Young-diagram inequalities for the SU(3) comb

For each n ∈ ℤ, the sites aₙ and bₙ have three states (colours), P swaps two sites, and

H = Σₙ [P(aₙ, aₙ₊₁) + P(aₙ, bₙ)].

Bound the ground-state energy per cell, e, in exact rationals.

Bounds and percentage ranges are rounded outwards (lower ends down, upper ends up), but values after ≈ are rounded to the nearest. The gap and percentages come from the printed bounds.

Averaged over n, let x = ⟨P(aₙ, aₙ₊₁)⟩ and y = ⟨P(aₙ, bₙ)⟩, so that e = x + y. A block here is two groups of sites, with one coupling inside each and one between them. The sum P(A) of all swaps in a group equals Σ(column − row) over the boxes of its Young diagram, which has at most three rows and is written by row lengths. The swaps across are P(A; B) = P(A ∪ B) − P(A) − P(B), and α⊗β → γ gives the diagrams of A, B and A ∪ B. A block's lowest level, averaged over its images under the lattice's symmetries, is a linear inequality on the means, and a linear program combines these.

Single bonds give x ≥ −1 and y ≥ −1, so e ≥ −1 − 1 = −2. Such blocks of three gain nothing in x and y alone.

Blocks of four sites:
- P(a₁, b₂, a₃; a₂) is least for [21]⊗[1] → [211], at −2 − 0 = −2, so 2x + y ≥ −2 (the last optimum had −3).
Then e = (1/2)(2x + y) + (1/2)y ≥ −1 − 1/2 = −3/2 = −1.5. An optimal point is x = −1/2, y = −1. Such blocks of five or six gain nothing in x and y alone.

Bring in the uncoupled p = ⟨P(aₙ, bₙ₊₁) + P(bₙ, aₙ₊₁)⟩/2 and q = ⟨P(aₙ, aₙ₊₂)⟩, which must cancel in the end:
- 3P(a₁, b₂, a₃; a₂) − P(a₁, b₂, a₃) is least for [21]⊗[1] → [211], at 3(−2 − 0) − 0 = −6, tied with [3]⊗[1] → [31], so 6x + 3y − 2p − q ≥ −6.
- 2P(b₁, b₂, a₃; a₁, a₂) + P(a₁, a₂) is least for [21]⊗[2] → [221], at 2(−2 − 0 − 1) + 1 = −5, tied with [3]⊗[11] → [311], so 3x + 4y + 4p + 2q ≥ −5.
Then e = (2/15)(6x + 3y − 2p − q) + (1/15)(3x + 4y + 4p + 2q) + (1/3)y ≥ −4/5 − 1/3 − 1/3 = −22/15 ≈ −1.4667. An optimal point is x = −7/15, y = −1, p = 0, q = 1/5.

Bring in the uncoupled r = ⟨P(bₙ, bₙ₊₁)⟩ and t = ⟨P(aₙ, bₙ₊₂) + P(bₙ, aₙ₊₂)⟩/2, which must cancel in the end:
- 2P(b₁, a₂; a₁) − P(b₁, a₂) is least for [11]⊗[1] → [111], at 2(−3 + 1) − (−1) = −3, tied with [2]⊗[1] → [21], so 2x + 2y − p ≥ −3.
- 3P(b₁, b₂, a₃; a₁, a₂) + P(b₁, b₂, a₃) + 3P(a₁, a₂) is least for [21]⊗[11] → [221], at 3(−2 − 0 + 1) + 0 + 3×(−1) = −6, tied with [21]⊗[2] → [221] and [3]⊗[11] → [311], so 6x + 6y + 7p + 3q + r + t ≥ −6.
- −3P(a₂, b₂, a₃; b₁) + P(a₂, b₂, a₃) is least for [111]⊗[1] → [211], at −3(−2 + 3) + (−3) = −6, tied with [21]⊗[1] → [31] and [3]⊗[1] → [4], so x + y − 2p − 3r − 3t ≥ −6.
Then e = (1/75)(2x + 2y − p) + (3/25)(6x + 3y − 2p − q) + (1/25)(6x + 6y + 7p + 3q + r + t) + (1/75)(x + y − 2p − 3r − 3t) + (9/25)y ≥ −1/25 − 18/25 − 6/25 − 2/25 − 9/25 = −36/25 = −1.44. An optimal point is x = −11/25, y = −1, p = 3/25, q = 3/25, r = 22/25, t = 14/25.

All two-group blocks of up to six among seven consecutive sites (ordered a₁, b₁, a₂, …), with 10 unknowns, give e ≥ −1.4349 from 8 inequalities, a separate certificate that is not printed. The uncoupled p, q, r and t were picked with hindsight, by trying subsets of the means in this program's certificate.

From above, take products of antisymmetrized blocks. A swap is −1 inside one, and between blocks its mean is the chance of equal colours. Periods of 1, 2, 3 and 4 cells were searched.
- Single sites, repeated every two cells: give colour 1 to a₁, b₂ and colour 2 to b₁, a₂. Then x = 0 and y = 0, so e ≤ 0.
- Pairs, repeated every two cells: antisymmetrize a₁b₁ in colours {1, 2} and a₂b₂ in colours {1, 3}. Then x = 1/4 and y = −1, so e ≤ −3/4 = −0.75.
- Up to three sites: nothing lower was found.

Numerically, weighted clusters of 9 sites certify e ≥ −1.244 (1 s), and a matrix-product state of bond dimension 32 certifies e ≤ −1.172 (2 s). The gap between the rational bounds −1.4349 (from all two-group blocks) and −3/4 is 0.685, about 37% of the best upper bound's depth below the infinite-temperature energy of 2/3. By the numerical bounds, the rational lower bound's own error is 27 to 39% of that gap.

The matrix-product state has x = −0.362, y = −0.810, p = 0.150, q = 0.462, r = 0.553 and t = 0.397 (uncertified). Its excess over −36/25, which includes its own error, is the sum of each inequality's slack times its multiplier:

inequality | slack | multiplier | product
2x + 2y − p ≥ −3 | 0.506 | 1/75 | 0.007
6x + 3y − 2p − q ≥ −6 | 0.636 | 3/25 | 0.076
6x + 6y + 7p + 3q + r + t ≥ −6 | 2.354 | 1/25 | 0.094
x + y − 2p − 3r − 3t ≥ −6 | 1.678 | 1/75 | 0.022
y ≥ −1 | 0.190 | 9/25 | 0.068

These products, from the rounded means, add up to 0.267.

With coupling J on the y bonds, e = x + Jy. Leaving out the uncoupled pairs, the inequalities above give:

J | optimal x, y | e ≥
0 to 1/2 | −1, 0 | −1
1/2 to 4 | −1/2, −1 | −1/2 − J